Li₂⁴⁺ at a bond length of 1.4: a lower bound from the local energy of a Jastrow function, built term by term from a shortlist

Two electrons move around these fixed nuclei, with positions (x, y, z) in bohr:
  1: charge 3 at (0, 0, −0.7)
  2: charge 3 at (0, 0, 0.7)
E is the ground-state energy. In atomic units, without the constant repulsion between the nuclei, H = −∇²/2 + V, where ∇ acts on the coordinates of both electrons, u is the distance between them, and V is 1/u plus the sum over electrons and nuclei of −(charge)/(distance). Write Δ for ∇².
A variational calculation with many Gaussians gives −12.899, a little above E (computed). The task is to prove a lower bound without a basis set.

Terms that are alike share a coefficient, and are written as sums:
  Σ is over all the nuclei
  Σ_K is over the pair (1, 2), 1.4 apart
Inside a sum, a is an electron's distance from the first nucleus and b from the second. So |∇a| = 1 and Δa = 2/a, and c = ∇a·∇b is the cosine of the angle between the directions to the two nuclei. Also r² = x² + y² + z². A term for one electron stands for its sum over both.
Terms for both electrons depend on u and, inside a sum, on the electrons' distances a₁ and a₂ from the nucleus, on Hylleraas's coordinates s = a₁ + a₂ and t = a₁ − a₂, and on the scalar product h of their positions measured from it. In those terms p = a₁a₂, and c is instead h/p, the cosine of the angle between the electrons. Then
  |∇s|² = 2, |∇t|² = 2, |∇u|² = 2, |∇h|² = (s² + t²)/2, ∇s·∇t = 0, ∇s·∇u = s(1 − c)/u, ∇s·∇h = sc, ∇t·∇u = t(1 + c)/u, ∇t·∇h = −tc, ∇u·∇h = −u, Δs = 2s/p, Δt = −2t/p, Δu = 4/u, Δh = 0.
They may also use g = Σ(1/(0.1 + a²)) and v = z/√(0.2 + r²), with a subscript for the electron.

The local energy of φ = exp(−S) is
  W = Hφ/φ = V + ΔS/2 − |∇S|²/2.
For any state ψ, integration by parts gives ⟨ψ|H − W|ψ⟩ = ∫|∇ψ − ψ∇φ/φ|²/2 ≥ 0, so E ≥ inf W (Barta's inequality). Here S must be finite inside the region. It may have cusps, but no kink across a surface, which would add a delta function to W. W is concave in the coefficients of S, so optimizing them is a convex problem with one constraint for each configuration, and only a few constraints are active. Adding a multiple of f to S changes W at the rate Δf/2 − ∇S·∇f. It can raise the best bound by at most its coefficient times the sum of these rates, weighted by the active constraints' Lagrange multipliers. Limits are for ε → 0⁺. Where W diverges, the constraint is that its leading coefficient is not negative, and the rates are those of that coefficient. The rates use the printed coefficients. Multipliers and optimized values are only computed. The multipliers add up to 1, apart from those where W diverges, and negligible ones are left out. “Proved” means that W ≥ the bound was verified for all configurations by interval arithmetic on boxes, with 1/r as a coordinate far away, and with each pole bounded through its coefficient. In six dimensions that is costly, so only the last S is proved. To keep it affordable, the optimization holds the coefficient of each pole at a nucleus above 0.036, and that of 1/u above 0.15. The proved bound is rounded down, and the gaps and the final percentage come from the printed energies.

Start with S = α Σ(a), a product of orbitals on all the nuclei. W's poles at the nuclei must not be negative, so α ≥ 3. But far away all the ∇a are parallel, so |∇S|² tends to at least 72, and the best bound is only −36. S needs each cusp only near its own nucleus.

The first new term comes from a scan of logarithms and reciprocals of sums over the nuclei, with constants sized from the charges and the variational calculation. Every candidate in turn is added, with all the coefficients roughly optimized, and one is picked by how much of the gap to the computed E it closes, with a penalty for its length. The other candidates shown are sampled afterwards, favouring those that gain, but leaving out any that beat it or nearly tie.

Round 1. About 20 candidates are tried for a term βf, including these:
  f = ln(Σ(1/(2 + a)⁴)), for which, with m for the sum, ∇m = Σ((−4/(2 + a)⁵)∇a), Δm = Σ(20/(2 + a)⁶ − 8/(a(2 + a)⁵)) and Δf = Δm/m − |∇m|²/m².
  f = ln(Σ(exp(−1.5a))), for which, with m for the sum, ∇m = Σ((−1.5 exp(−1.5a))∇a), Δm = Σ((2.25 − 3/a) exp(−1.5a)) and Δf = Δm/m − |∇m|²/m².
  f = ln(Σ(1/(2 + a))), for which, with m for the sum, ∇m = Σ((−1/(2 + a)²)∇a), Δm = Σ(2/(2 + a)³ − 2/(a(2 + a)²)) and Δf = Δm/m − |∇m|²/m².
  f = ln(Σ(exp(−4a))), for which, with m for the sum, ∇m = Σ((−4 exp(−4a))∇a), Δm = Σ((16 − 8/a) exp(−4a)) and Δf = Δm/m − |∇m|²/m².
With all the coefficients optimized again:
  f | best β | bound
  ln(Σ(1/(2 + a)⁴)) | −2.0 | −15.1
  ln(Σ(exp(−1.5a))) | −2.4 | −13.8
  ln(Σ(1/(2 + a))) | −17 | −16.2
  ln(Σ(exp(−4a))) | −0.61 | −15.6
Keep ln(Σ(exp(−1.5a))), so that S = α Σ(a) + β ln(Σ(exp(−1.5a))).
Refined further, the optimum has β ≈ −2.39 and α ≈ −0.117, and before rounding gives inf W ≈ −13.83 (computed), which leaves a gap of 0.93 to the computed E.
At the optimum, the active constraint is:
  (1) electron 1 at (0.31, 0, −0.68), 0.31 from nucleus 1; electron 2 at (−0.31, 0, 0.68), 0.31 from nucleus 2; u ≈ 1.5: multiplier 1

Later terms often gain nothing until others are there, so a larger search, which is not shown, first makes a shortlist. From about 160 simple terms, sized in the same way, it adds many to S, picking each to reduce the mean square of W's shortfall below a goal near the computed E. It then drops the least useful of them until nine are left, and repeats the adding and dropping twice more.
The later rounds go back to the S of round 1, and only decide in what order to add these terms, and when to stop. Each optimizes roughly with every unused one, then fully with the three that look best, and keeps the best of those. Their pairs are tried too, and the best pair is kept instead if it does clearly better and none of the three gains much alone. Only then are the pairs shown, without near-ties. A few other terms are drawn at random for comparison. They are never kept, and are left out if they nearly tie with the best of the three, or beat it.

Round 2. The shortlist has nine candidates for a term γf, and those that look best include these:
  f = ln(Σ(exp(−2.5a))), for which, with m for the sum, ∇m = Σ((−2.5 exp(−2.5a))∇a), Δm = Σ((6.25 − 5/a) exp(−2.5a)) and Δf = Δm/m − |∇m|²/m².
  f = z²/(0.5 + r²)², Δf = 2/(0.5 + r²)² − 28z²/(0.5 + r²)³ + 24r²z²/(0.5 + r²)⁴.
Others, for comparison:
  f = Σ(u/(0.5 + s)²), Δf = Σ(4/(u(0.5 + s)²) − 4s(1 − c)/(u(0.5 + s)³) − 4su/(p(0.5 + s)³) + 12u/(0.5 + s)⁴).
  f = Σ(t²/((0.5 + s)(0.5 + u))).
One more from the shortlist and one term drawn for comparison are left out, because their weighted sums of rates are unreliable.
With all the coefficients optimized again:
  f | rate at (1) | best γ | bound
  ln(Σ(exp(−2.5a))) | −0.55 | −0.73 | −13.50
  z²/(0.5 + r²)² | −1.4 | −0.11 | −13.72
  Σ(u/(0.5 + s)²) | −0.43 | −0.058 | −13.80
  Σ(t²/((0.5 + s)(0.5 + u))) | 1.2 | 0.072 | −13.75
Keep ln(Σ(exp(−2.5a))), so that S = α Σ(a) + β ln(Σ(exp(−1.5a))) + γ ln(Σ(exp(−2.5a))).
Refined further, the optimum has γ ≈ −0.733, β ≈ −0.892 and α ≈ 0.0657, and before rounding gives inf W ≈ −13.5 (computed), which leaves a gap of 0.60.
At the optimum, the active constraints are:
  (1) electron 1 at (−0.55, 0, 0.54), 0.57 from nucleus 2; electron 2 at (0.55, 0, −0.54), 0.57 from nucleus 1; u ≈ 1.5: multiplier 1
  (2) electron 1 at (ε, 0, 0.7), on nucleus 2; electron 2 at (0.46, 0, −0.66), 0.46 from nucleus 1; u ≈ 1.4: εW → α − 1.34β − 2.43γ − 3 (to three digits), multiplier 2.3

Round 3. The shortlist has eight candidates for a term δf, and these look best:
  f = Σ(1/((1 + a₁²)(1 + a₂²))).
  f = ln(0.5 + r²), Δf = 6/(0.5 + r²) − 4r²/(0.5 + r²)².
  f = ln(1 + u), Δf = 4/(u(1 + u)) − 2/(1 + u)².
Others, for comparison:
  f = Σ(a²/(1 + a)), Δf = Σ(6/(1 + a) − 6a/(1 + a)² + 2a²/(1 + a)³).
  f = ln(Σ(1/(0.1 + a²))), for which, with m for the sum, ∇m = Σ((−2a/(0.1 + a²)²)∇a), Δm = Σ(8a²/(0.1 + a²)³ − 6/(0.1 + a²)²) and Δf = Δm/m − |∇m|²/m².
  f = Σ(u³/(1 + s)³), Δf = Σ(24u/(1 + s)³ − 18su(1 − c)/(1 + s)⁴ − 6su³/(p(1 + s)⁴) + 24u³/(1 + s)⁵).
With all the coefficients optimized again:
  f | rates at (1), (2) | weighted sum | best δ | bound
  Σ(1/((1 + a₁²)(1 + a₂²))) | 0.88, 0 | 0.88 | 0.10 | −13.43
  ln(0.5 + r²) | −1.8, 0 | −1.8 | −0.052 | −13.43
  ln(1 + u) | −1.1, 0 | −1.1 | −0.14 | −13.39
  Σ(a²/(1 + a)) | −0.94, 0 | −0.94 | −0.041 | −13.48
  ln(Σ(1/(0.1 + a²))) | 8.0, 0 | 8 | 0.0053 | −13.46
  Σ(u³/(1 + s)³) | −0.71, −0.25 | −1.3 | −0.064 | −13.46
Keep ln(1 + u), so that S = α Σ(a) + β ln(Σ(exp(−1.5a))) + γ ln(Σ(exp(−2.5a))) + δ ln(1 + u).
Refined further, the optimum has δ ≈ −0.138, γ ≈ −0.849, β ≈ −0.626 and α ≈ 0.139, and before rounding gives inf W ≈ −13.39 (computed), which leaves a gap of 0.49.
At the optimum, the active constraints are:
  (1) electron 1 at (0.41, 0, 0.64), 0.41 from nucleus 2; electron 2 at (0.41, 0, −0.63), 0.42 from nucleus 1; u ≈ 1.3: multiplier 0.72
  (2) electron 1 at (−0.77, 0, 0), 1.0 from nuclei 1 and 2; electron 2 at (0.77, 0, 0), 1.0 from nuclei 1 and 2; u ≈ 1.5: multiplier 0.28
  (3) electron 1 at (ε, 0, 0.7), on nucleus 2; electron 2 at (0.46, 0, −0.66), 0.46 from nucleus 1; u ≈ 1.4: εW → α − 1.34β − 2.43γ − 3 (to three digits), multiplier 1.7

Round 4. The shortlist has seven candidates for a term ηf, and these look best:
  f = Σ(1/((1 + a₁²)(1 + a₂²))).
  f = Σ_K(ln(0.5 + ab)), Δf = Σ_K(2a/(b(0.5 + ab)) + 2b/(a(0.5 + ab)) + 2c/(0.5 + ab) − a²/(0.5 + ab)² − b²/(0.5 + ab)² − 2abc/(0.5 + ab)²).
  f = ln(0.5 + r²).
Another, for comparison:
  f = ln(Σ(1/(1 + a)⁴)), for which, with m for the sum, ∇m = Σ((−4/(1 + a)⁵)∇a), Δm = Σ(20/(1 + a)⁶ − 8/(a(1 + a)⁵)) and Δf = Δm/m − |∇m|²/m².
With all the coefficients optimized again:
  f | rates at (1), (2), (3) | weighted sum | best η | bound
  Σ(1/((1 + a₁²)(1 + a₂²))) | 0.39, 1.2, 0 | 0.62 | 0.048 | −13.37
  Σ_K(ln(0.5 + ab)) | −3.1, −3.0, 2.8 | 1.7 | 0.010 | −13.38
  ln(0.5 + r²) | −0.82, −3.3, 0 | −1.5 | −0.026 | −13.36
  ln(Σ(1/(1 + a)⁴)) | 5.5, 5.9, −3.9 | −1.0 | −0.0090 | −13.39
Keep ln(0.5 + r²), so that S = α Σ(a) + β ln(Σ(exp(−1.5a))) + γ ln(Σ(exp(−2.5a))) + δ ln(1 + u) + η ln(0.5 + r²).
Refined further, the optimum has η ≈ −0.0256, δ ≈ −0.109, γ ≈ −0.842, β ≈ −0.626 and α ≈ 0.156, and before rounding gives inf W ≈ −13.36 (computed), which leaves a gap of 0.46.
At the optimum, the active constraints are:
  (1) electron 1 at (0.16, 0, 0.93), 0.28 from nucleus 2; electron 2 at (0.31, 0, −0.4), 0.43 from nucleus 1; u ≈ 1.3: multiplier 0.65
  (2) electron 1 at (0.35, 0, 0.6), 0.36 from nucleus 2; electron 2 at (0.35, 0, −0.6), 0.36 from nucleus 1; u ≈ 1.2: multiplier 0.27
  (3) electron 1 at (0.71, 0, 0), 1.0 from nuclei 1 and 2; electron 2 at (−0.71, 0, 0), 1.0 from nuclei 1 and 2; u ≈ 1.4: multiplier 0.08
  (4) electron 1 at (ε, 0, 0.7), on nucleus 2; electron 2 at (0.46, 0, −0.66), 0.46 from nucleus 1; u ≈ 1.4: εW → α − 1.34β − 2.43γ − 3 (to three digits), multiplier 0.33

Round 5. The shortlist has six candidates for a term ζf, and these look best:
  f = Σ(ln(0.5 + a²)), Δf = Σ(6/(0.5 + a²) − 4a²/(0.5 + a²)²).
  f = (v₁ − v₂)²/(0.5 + u).
  f = Σ(t²u/(0.5 + s)³), Δf = Σ(4t²(2 + c)/(u(0.5 + s)³) + 4u/(0.5 + s)³ − 4t²u/(p(0.5 + s)³) + 6st²(c − 1)/(u(0.5 + s)⁴) − 6st²u/(p(0.5 + s)⁴) + 24t²u/(0.5 + s)⁵).
Another, for comparison:
  f = Σ(t²/(2 + s)³), Δf = Σ(4/(2 + s)³ − 4t²/(p(2 + s)³) − 6st²/(p(2 + s)⁴) + 24t²/(2 + s)⁵).
With all the coefficients optimized again:
  f | rates at (1), (2), (3), (4) | weighted sum | best ζ | bound
  Σ(ln(0.5 + a²)) | 1.3, 2.0, −4.3, 0 | 1.0 | 0.011 | −13.36
  (v₁ − v₂)²/(0.5 + u) | −2.0, −2.4, 1.5, 0 | −1.8 | −0.059 | −13.32
  Σ(t²u/(0.5 + s)³) | 1.0, 1.8, 0.37, −1.2 | 0.77 | 0.019 | −13.36
  Σ(t²/(2 + s)³) | 0.092, 0.14, 0.063, −0.12 | 0.063 | 0.19 | −13.36
Keep (v₁ − v₂)²/(0.5 + u), so that S = α Σ(a) + β ln(Σ(exp(−1.5a))) + γ ln(Σ(exp(−2.5a))) + δ ln(1 + u) + η ln(0.5 + r²) + ζ(v₁ − v₂)²/(0.5 + u).
Refined further, the optimum has ζ ≈ −0.0616, η ≈ −0.084, δ ≈ −0.204, γ ≈ −0.651, β ≈ −0.917 and α ≈ 0.229, and before rounding gives inf W ≈ −13.32 (computed), which leaves a gap of 0.42.
At the optimum, the active constraints are:
  (1) electron 1 at (0.29, 0.31, −0.63), 0.43 from nucleus 1; electron 2 at (0.43, 0, 0.65), 0.43 from nucleus 2; u ≈ 1.3: multiplier 0.77
  (2) electron 1 at (0.03, 0, 0), 0.70 from nuclei 1 and 2; electron 2 at (2.33, 0, 0.05), 2.4 from nuclei 1 and 2; u ≈ 2.3: multiplier 0.23
  (3) electron 1 at (ε, 0, 0.7), on nucleus 2; electron 2 at (0.46, 0, −0.66), 0.46 from nucleus 1; u ≈ 1.4: εW → α − 1.34β − 2.43γ − 3 (to three digits), multiplier 1.8

Round 6. The shortlist has five candidates for a term κf, and these look best:
  f = Σ_K(ln(0.5 + ab)).
  f = Σ(1/((1 + a₁²)(1 + a₂²))).
  f = z²/(0.5 + r²)².
Another, for comparison:
  f = Σ(u/(1 + s)²), Δf = Σ(4/(u(1 + s)²) − 4s(1 − c)/(u(1 + s)³) − 4su/(p(1 + s)³) + 12u/(1 + s)⁴).
With all the coefficients optimized again:
  f | rates at (1), (2), (3) | weighted sum | best κ | bound
  Σ_K(ln(0.5 + ab)) | −3.4, −1.1, 2.8 | 2.2 | 0.034 | −13.28
  Σ(1/((1 + a₁²)(1 + a₂²))) | 0.49, 0.21, 0 | 0.43 | 0.089 | −13.29
  z²/(0.5 + r²)² | 0.16, 4.0, 0 | 1.0 | 0.050 | −13.29
  Σ(u/(1 + s)²) | 0.500, −0.0458, −0.199 | 0.016 | no gain (meaning under about 1% of what is left to gain)
Keep Σ_K(ln(0.5 + ab)), so that S = α Σ(a) + β ln(Σ(exp(−1.5a))) + γ ln(Σ(exp(−2.5a))) + δ ln(1 + u) + η ln(0.5 + r²) + ζ(v₁ − v₂)²/(0.5 + u) + κ Σ_K(ln(0.5 + ab)).
Refined further, the optimum has κ ≈ 0.0346, ζ ≈ −0.0983, η ≈ −0.0778, δ ≈ −0.276, γ ≈ −0.67, β ≈ −0.792 and α ≈ 0.256, and before rounding gives inf W ≈ −13.28 (computed), which leaves a gap of 0.38.
At the optimum, the active constraints are:
  (1) electron 1 at (0.276, 0.001, 0.768), 0.28 from nucleus 2; electron 2 at (0.449, 0, −0.602), 0.46 from nucleus 1; u ≈ 1.4: multiplier 0.712
  (2) electron 1 at (−0.61, 0, 0.7), 0.61 from nucleus 2; electron 2 at (0, 0, 0), 0.70 from nuclei 1 and 2; u ≈ 0.93: multiplier 0.28
  (3) electron 1 at (0, 0, 0.82), 0.12 from nucleus 2; electron 2 at (0, 0, 2.57), 1.9 from nucleus 2; u ≈ 1.8: multiplier 0.008
  (4) electron 1 at (ε, 0, 0.7), on nucleus 2; electron 2 at (0.46, 0, −0.66), 0.46 from nucleus 1; u ≈ 1.4: εW → α − 1.34β − 2.43γ + 2.8κ − 3 (to three digits), multiplier 0.69

Round 7. The shortlist has four candidates for a term νf, and these look best:
  f = Σ(1/((1 + a₁²)(1 + a₂²))).
  f = Σ(ln(0.5 + a²)).
  f = z²/(0.5 + r²)².
Others, for comparison:
  f = Σ(t²/((1 + s)²(1 + u))), Δf = Σ(4/((1 + s)²(1 + u)) − 4t²/(p(1 + s)²(1 + u)) − 4t²(2 + c)/(u(1 + s)²(1 + u)²) + 4t²/((1 + s)²(1 + u)³) − 4st²/(p(1 + s)³(1 + u)) + 4st²(1 − c)/(u(1 + s)³(1 + u)²) + 12t²/((1 + s)⁴(1 + u))).
  f = (g₁ − g₂)²/(0.5 + u).
With all the coefficients optimized again:
  f | rates at (1), (2), (3), (4) | weighted sum | best ν | bound
  Σ(1/((1 + a₁²)(1 + a₂²))) | 0.33, −0.0081, 0.27, 0 | 0.23 | 0.044 | −13.27
  Σ(ln(0.5 + a²)) | −0.15, 1.3, −3.7, 0 | 0.23 | 0.053 | −13.27
  z²/(0.5 + r²)² | −0.47, 4.6, −1.4, 0 | 0.94 | 0.017 | −13.26
  Σ(t²/((1 + s)²(1 + u))) | 0.23, 0.14, −1.2, −0.32 | −0.027 | no gain
  (g₁ − g₂)²/(0.5 + u) | 200, 0.78, −900, 0 | 140 | 0.000052 | −13.27
Some pairs, as νf + τg:
  f | g | best ν, τ | bound
  z²/(0.5 + r²)² | Σ(ln(0.5 + a²)) | 0.059, 0.065 | −13.24
  z²/(0.5 + r²)² | Σ(1/((1 + a₁²)(1 + a₂²))) | 0.016, 0.015 | −13.26
  Σ(1/((1 + a₁²)(1 + a₂²))) | Σ(ln(0.5 + a²)) | 0.24, 0.088 | −13.25
Keep z²/(0.5 + r²)² and Σ(ln(0.5 + a²)), so that S = α Σ(a) + β ln(Σ(exp(−1.5a))) + γ ln(Σ(exp(−2.5a))) + δ ln(1 + u) + η ln(0.5 + r²) + ζ(v₁ − v₂)²/(0.5 + u) + κ Σ_K(ln(0.5 + ab)) + νz²/(0.5 + r²)² + τ Σ(ln(0.5 + a²)).
Refined further, the optimum has τ ≈ 0.0618, ν ≈ 0.0567, κ ≈ 0.0668, ζ ≈ −0.105, η ≈ −0.111, δ ≈ −0.272, γ ≈ −0.787, β ≈ −0.507 and α ≈ 0.261, and before rounding gives inf W ≈ −13.24 (computed), which leaves a gap of 0.34.
At the optimum, the active constraints with the largest multipliers, apart from those where W diverges, are:
  (1) electron 1 at (0.14, 0, 0.63), 0.16 from nucleus 2; electron 2 at (0.76, 0, −0.45), 0.80 from nucleus 1; u ≈ 1.2: multiplier 0.3
  (2) electron 1 at (−0.31, 0.26, 0.45), 0.48 from nucleus 2; electron 2 at (0.41, 0, −0.44), 0.49 from nucleus 1; u ≈ 1.2: multiplier 0.27
  (3) electron 1 at (0.03, 0, 1.14), 0.44 from nucleus 2; electron 2 at (0.38, 0, −0.45), 0.45 from nucleus 1; u ≈ 1.6: multiplier 0.27
  (4) electron 1 at (0, 0, 0.81), 0.11 from nucleus 2; electron 2 at (0, 0, 1.96), 1.3 from nucleus 2; u ≈ 1.2: multiplier 0.07

Round 8. The shortlist has two candidates for a term ξf:
  f = Σ(1/((1 + a₁²)(1 + a₂²))).
  f = Σ(t²u/(0.5 + s)³).
Others, for comparison:
  f = 1/(0.05 + r²), Δf = 8r²/(0.05 + r²)³ − 6/(0.05 + r²)².
  f = Σ(u²/(0.5 + s)), Δf = Σ(12/(0.5 + s) − 4s(1 − c)/(0.5 + s)² − 2su²/(p(0.5 + s)²) + 4u²/(0.5 + s)³).
  f = Σ(t²/(1 + s)), Δf = Σ(4/(1 + s) − 4t²/(p(1 + s)) − 2st²/(p(1 + s)²) + 4t²/(1 + s)³).
With all the coefficients optimized again:
  f | best ξ | bound
  Σ(1/((1 + a₁²)(1 + a₂²))) | 0.20 | −13.22
  Σ(t²u/(0.5 + s)³) | no gain
  1/(0.05 + r²) | no gain
  Σ(u²/(0.5 + s)) | 0.0037 | −13.23
  Σ(t²/(1 + s)) | no gain
One pair, as ξf + θg:
  f | g | best ξ, θ | bound
  Σ(1/((1 + a₁²)(1 + a₂²))) | Σ(t²u/(0.5 + s)³) | 0.28, 0.11 | −13.20
Keep Σ(1/((1 + a₁²)(1 + a₂²))) and Σ(t²u/(0.5 + s)³), so that S = α Σ(a) + β ln(Σ(exp(−1.5a))) + γ ln(Σ(exp(−2.5a))) + δ ln(1 + u) + η ln(0.5 + r²) + ζ(v₁ − v₂)²/(0.5 + u) + κ Σ_K(ln(0.5 + ab)) + νz²/(0.5 + r²)² + τ Σ(ln(0.5 + a²)) + ξ Σ(1/((1 + a₁²)(1 + a₂²))) + θ Σ(t²u/(0.5 + s)³).
Refined further, the optimum has θ ≈ 0.112, ξ ≈ 0.277, τ ≈ 0.0976, ν ≈ 0.0892, κ ≈ 0.12, ζ ≈ −0.107, η ≈ −0.0521, δ ≈ −0.324, γ ≈ −0.846, β ≈ −0.449 and α ≈ 0.18, and before rounding gives inf W ≈ −13.197 (computed), which leaves a gap of 0.30.

With the coefficients rounded one at a time, optimizing the rest again, and with room left for the interval arithmetic,
  S = 0.173 Σ(a) − 0.487 ln(Σ(exp(−1.5a))) − 0.83 ln(Σ(exp(−2.5a))) − 0.3 ln(1 + u) − 0.05 ln(0.5 + r²) − 0.1(v₁ − v₂)²/(0.5 + u) + 0.114 Σ_K(ln(0.5 + ab)) + 0.08z²/(0.5 + r²)² + 0.1 Σ(ln(0.5 + a²)) + 0.3 Σ(1/((1 + a₁²)(1 + a₂²))) + 0.1 Σ(t²u/(0.5 + s)³)
is proved to give E ≥ −13.23. Without the electrons' repulsion the energy would be −14.022 (computed), so the bound recovers about 71% of what the repulsion adds.